Does a stack of three dielectric layers reflect at every angle up to 45°?

An infinite stack of period 1 has thicknesses d = 0.3, 0.4 and 0.3 and permittivities ε = 5, 2.5 and 10. Let ν be the period over the vacuum wavelength, and λ = (2πν)². Light that has angle θ in vacuum obeys −(p u′)′ = λ w u, with p = 1 and w = ε − sin²θ for TE waves, or p = 1/ε and w = 1 − sin²θ/ε for TM waves. The first gap runs from ν₁ to ν₂. Is any frequency in it for both polarizations and all θ ≤ 45°?

Bounds are rounded outwards (lower ones down, upper ones up). Percentages come from the printed numbers.

As θ grows w falls, so by min–max every edge rises, and only ν₂ at 0° and ν₁ at 45° matter. At 0° the two polarizations have the same bands, so start there with TE. The edges are the two lowest antiperiodic eigenvalues λⱼ = 1/xⱼ, and by Hadamard's theorem the period's transfer matrix has (2 + tr T)/4 = Π(1 − λxⱼ). A layer with r = d/p, m = wd and φ² = λrm multiplies (u, pu′) by [[cos φ, r sin φ/φ], [−λm sin φ/φ, cos φ]]. The running product T is a power series with exact rational coefficients, shown here cut short and rounded:

through layer | r | m | T₁₁ | T₁₂ | T₂₁ | T₂₂
1 | 0.3 | 1.5 | 1 − 0.225λ + 0.0084375λ² | 0.3 − 0.0225λ | −1.5λ + 0.1125λ² | 1 − 0.225λ + 0.0084375λ²
2 | 0.4 | 1 | 1 − 1.025λ + 0.14510λ² | 0.7 − 0.19917λ | −2.5λ + 0.70417λ² | 1 − 0.725λ + 0.10260λ²
3 | 0.3 | 3 | 1 − 2.225λ + 0.96385λ² | 1 − 0.77667λ | −5.5λ + 5.3542λ² | 1 − 3.275λ + 1.3751λ²

The full, unrounded product has
(2 + tr T)/4 ≈ 1 − 1.375 λ + 0.58473958 λ² − 0.098953819 λ³ + 0.0089631688 λ⁴ − 0.00050507960 λ⁵ + …

The xⱼ are the Green's operator's eigenvalues, all positive, and Newton's identities give its traces sₙ = Σ xⱼⁿ:
s₁ = Σr Σm/4 = 1×5.5/4 = 1.375
s₂ ≈ 1.375 s₁ − 0.58473958 × 2 ≈ 0.72114584
s₃ ≈ 1.375 s₂ − 0.58473958 s₁ + 0.098953819 × 3 ≈ 0.48442006
s₄ ≈ 1.375 s₃ − 0.58473958 s₂ + 0.098953819 s₁ − 0.0089631688 × 4 ≈ 0.34460389
s₅ ≈ 1.375 s₄ − 0.58473958 s₃ + 0.098953819 s₂ − 0.0089631688 s₁ + 0.00050507960 × 5 ≈ 0.25213194

Since x₁ ≤ s₁, ν₁ ≥ 0.135 (Lyapunov, Krein). The ratio sₙ/sₙ₋₁ bounds x₁ from below, being a weighted mean of the xⱼ. Likewise the roots of (s₃ − xs₂)(s₅ − xs₄) = (s₄ − xs₃)² are Ritz values, and bound x₁ and x₂ from below. From these s₂ to s₅, x² − 1.075396x + 0.2445267 ≈ 0, so x₁ ≥ 0.74886 and x₂ ≥ 0.326. Each leaves less of s₅ for the other: x₁⁵ + x₂⁵ ≤ s₅, with x₂ ≤ x₁, gives x₁ ≤ 0.75692 and x₂ ≤ 0.441. The exact traces confirm all four. Without rounding, in terms of ν = 1/(2π√x), and ending at other traces, against a true gap of about 0.074991 (uncertified, from the roots of 2 + tr T):

last trace | ν₁ | ν₂ | share of the gap proved
1 | ≥ 0.135 | ≥ 0.191 | none
2 | [0.172, 0.220] | ≥ 0.205 | none
3 | [0.179, 0.195] | ≥ 0.211 | 21.3%
4 | [0.1818, 0.1875] | [0.220, 0.439] | 43.3%
5 | [0.18293, 0.18392] | [0.239, 0.279] | 73.4%
6 | [0.183218, 0.183306] | [0.2538, 0.2611] | 94.0%
7 | [0.1832464, 0.1832533] | [0.2575, 0.2587] | 99.0%
8 | [0.1832486, 0.1832492] | [0.25812, 0.25831] | 99.8%
9 | [0.1832488, 0.1832489] | [0.258221, 0.258250] | 99.97%

For TM at 45°:

through layer | r | m | T₁₁ | T₁₂ | T₂₁ | T₂₂
1 | 1.5 | 0.27 | 1 − 0.2025λ + 0.0068344λ² | 1.5 − 0.10125λ | −0.27λ + 0.018225λ² | 1 − 0.2025λ + 0.0068344λ²
2 | 1 | 0.32 | 1 − 0.6325λ + 0.076126λ² | 2.5 − 0.59708λ | −0.59λ + 0.14329λ² | 1 − 0.8425λ + 0.10150λ²
3 | 3 | 0.285 | 1 − 2.83λ + 1.0591λ² | 5.5 − 4.6208λ | −0.875λ + 0.61639λ² | 1 − 1.9825λ + 0.76383λ²

The full, unrounded product has
(2 + tr T)/4 ≈ 1 − 1.203125 λ + 0.4557271 λ² − 0.06878452 λ³ + 0.005557104 λ⁴ − 0.0002792953 λ⁵ + …

s₁ = Σr Σm/4 = 5.5×0.875/4 = 1.203125
s₂ ≈ 1.203125 s₁ − 0.4557271 × 2 ≈ 0.5360556
s₃ ≈ 1.203125 s₂ − 0.4557271 s₁ + 0.06878452 × 3 ≈ 0.3029988
s₄ ≈ 1.203125 s₃ − 0.4557271 s₂ + 0.06878452 s₁ − 0.005557104 × 4 ≈ 0.1807783
s₅ ≈ 1.203125 s₄ − 0.4557271 s₃ + 0.06878452 s₂ − 0.005557104 s₁ + 0.0002792953 × 5 ≈ 0.1109970

From these s₂ to s₅, x² − 0.926653x + 0.186541 ≈ 0, so x₁ ≥ 0.63104 and x₂ ≥ 0.295. Then x₁ ≤ 0.64165 and x₂ ≤ 0.406. The exact traces confirm all four. Without rounding, in terms of ν = 1/(2π√x), and ending at other traces, against a true gap of about 0.06964:

last trace | ν₁ | ν₂ | share of the gap proved
1 | ≥ 0.145 | ≥ 0.205 | none
2 | [0.186, 0.239] | ≥ 0.221 | none
3 | [0.194, 0.212] | ≥ 0.225 | 18.7%
4 | [0.1971, 0.2048] | [0.232, 0.482] | 39.1%
5 | [0.1986, 0.2004] | [0.250, 0.293] | 71.2%
6 | [0.19919, 0.19936] | [0.2642, 0.2721] | 93.1%
7 | [0.199247, 0.199262] | [0.2681, 0.2694] | 98.8%
8 | [0.1992525, 0.1992538] | [0.26877, 0.26897] | 99.8%
9 | [0.1992529, 0.1992531] | [0.268874, 0.268903] | 99.97%

So ν₁ at 45° lies in [0.1992529, 0.1992531] for TM, and nine traces likewise put it in [0.18962, 0.18963] for TE, against [0.258221, 0.258250] for ν₂ at 0°. Hence 0.1992531 < ν < 0.258221 is in the gap throughout, which is 79% of the gap proved at 0°.